Closed-form bounds for a C₂₃H₁₇ radical with four hexagons in the Hubbard model

The molecule is C₂₃H₁₇, with the SMILES C=Cc1ccccc1C=Cc1cc2c3c(cccc3c1)C=C[CH]2. Its 23 carbons, numbered in that order, have one π orbital each, and the 26 bonds are 1–2–…–20, 21–22–23, 3–8, 11–20, 13–23, 14–19 and 15–21. The Hamiltonian is H = −t Σ hᵢⱼ + U Σ nᵢ↑nᵢ↓, where hᵢⱼ = Σσ (c†ᵢσ cⱼσ + h.c.) hops along a bond. Here t = 1 and U = 2, so energies are in units of t.

We bracket E₀, the lowest energy of this finite lattice model with 23 π electrons, from the bond graph and its spectrum. Working figures are rounded, while bounds come from interval arithmetic.

Bounds are rounded outwards (lower ones down, upper ones up), and working figures to the nearest. Gaps and percentages come from the printed bounds.

The graph is bipartite, with the 12 atoms 2, 4, 6, 8, 10, 12, 14, 16, 18, 20, 21 and 23 on one sublattice and 11 on the other, so by Lieb's theorem the ground state has spin 1/2. Its adjacency matrix A has one zero eigenvalue, and the others are ±x, where y = x² solves y¹¹ − 26y¹⁰ + 289y⁹ − … − 216 = 0. So x = 2.4749, 2.2573, 1.9014, 1.7321, 1.4511, 1.4142, 1.1341, 1 (twice), 0.7504 and 0.4574. Dropping the repulsion gives E₀ ≥ −2Σx ≥ −31.146.

At half filling the repulsion equals Σ(nᵢ − 1)². Shared equally among each atom's bonds, it leaves 26 dimers, whose lowest states are singlets at w/2 − √(w²/4 + 4), with w the mean of 2/degree over the two ends.

degrees | bonds | w | energy ≥
1 and 2 | 1 | 3/2 | −1.3861
2 and 2 | 8 | 1 | −1.5616
2 and 3 | 13 | 5/6 | −1.6263
3 and 3 | 4 | 2/3 | −1.6943

These add up to −41.7980, worse than dropping the repulsion. Give each atom all of its repulsion and half of each hop. Its d neighbours act as one orbital with hopping √d/2, so that star's lowest energy is 0.5 − √(0.25 + d). With one of degree 1, 15 of degree 2 and seven of degree 3, E₀ ≥ −0.6181 − 15×1.0000 − 7×1.3028 = −24.7377.

Langer and Mattis's bound splits H − 11.5 by spin, into two copies of Tσ + 0.5Σsᵢ(nᵢσ − ½), where Tσ is one spin's hopping and sᵢ = 2nᵢ,−σ − 1 = ±1 is conserved. With s the diagonal matrix of those signs, each is at least −½tr√(A² + 0.25 − 0.5(As + sA)). Changing sign on one sublattice reverses only the last term, so by concavity it can be dropped:
E₀ ≥ 11.5 − tr√(A² + 0.25) ≈ 11.5 − 2(2.5249 + 2.3120 + 1.9660 + 1.8028 + 1.5348 + 1.5000 + 1.2394 + 2×1.1180 + 0.9017 + 0.6777) − 0.5 = −22.3906, and the certified bound is E₀ ≥ −22.391.

For upper bounds, let the two spins fill the negative levels of −A with opposite staggered potentials ±Δ. At Δ = 0.2, with ω = √(x² + Δ²), each eigenvalue ±x contributes −x²/ω to the hopping energy and Δ/ω to the total staggered moment.

x | eigenvalues | ω | x²/ω | Δ/ω
2.4749 | 2 | 2.4830 | 2.4668 | 0.0805
2.2573 | 2 | 2.2661 | 2.2485 | 0.0883
1.9014 | 2 | 1.9119 | 1.8910 | 0.1046
1.7321 | 2 | 1.7436 | 1.7207 | 0.1147
1.4511 | 2 | 1.4648 | 1.4375 | 0.1365
1.4142 | 2 | 1.4283 | 1.4002 | 0.1400
1.1341 | 2 | 1.1516 | 1.1169 | 0.1737
1.0000 | 4 | 1.0198 | 0.9806 | 0.1961
0.7504 | 2 | 0.7766 | 0.7251 | 0.2575
0.4574 | 2 | 0.4992 | 0.4191 | 0.4006
0.0000 | 1 | 0.2000 | 0.0000 | 1.0000

The hopping energy is −30.7740, and the moment per atom is m = 0.20770. Each atom's double occupancy is (1 − mᵢ²)/4, and uneven moments only lower the total, so this spin-density wave's repulsion is at most 11.5(1 − m²) ≈ 11.0039, and E₀ ≤ −19.770. A self-consistent unrestricted determinant reaches −19.828, with |n↑ − n↓| = 0.37 (12, 20), 0.34 (1), 0.32 (16, 18, 21, 23), 0.28 (9, 10), 0.23 (2), 0.20 (17, 22), 0.18 (11), 0.16 (7, 13, 19), 0.15 (3, 4, 15), 0.14 (5, 6, 8) and 0.13 (14) on the atoms in brackets.

A product of singlets puts the six-electron ground state on the hexagons {3, 4, 5, 6, 7, 8} and {11, 12, 13, 14, 19, 20} (at most −5.4094 each) and the two-electron one on 1–2, 9–10, 15–21, 17–18 and 22–23 (1 − √5 = −1.2361 each), and leaves one electron on atom 16. The other nine bonds average to zero, so E₀ ≤ −16.999.

With the unrestricted determinant, −22.391 ≤ E₀ ≤ −19.828, a gap of 13% of that state's binding energy from separate atoms. Redoing the closed-form constructions at other U gives:

U | E₀ ≥ | ≤ spin-density wave | ≤ product of singlets | gap to the best of these
0.5 | −28.548 | −28.276 | −23.378 | 0.96%
1 | −26.241 | −25.413 | −21.009 | 3.3%
4 | −16.943 | −11.957 | −11.479 | 42%
8 | −10.966 | −6.353 | −6.456 | 70%
16 | −6.164 | −3.230 | −3.351 | 84%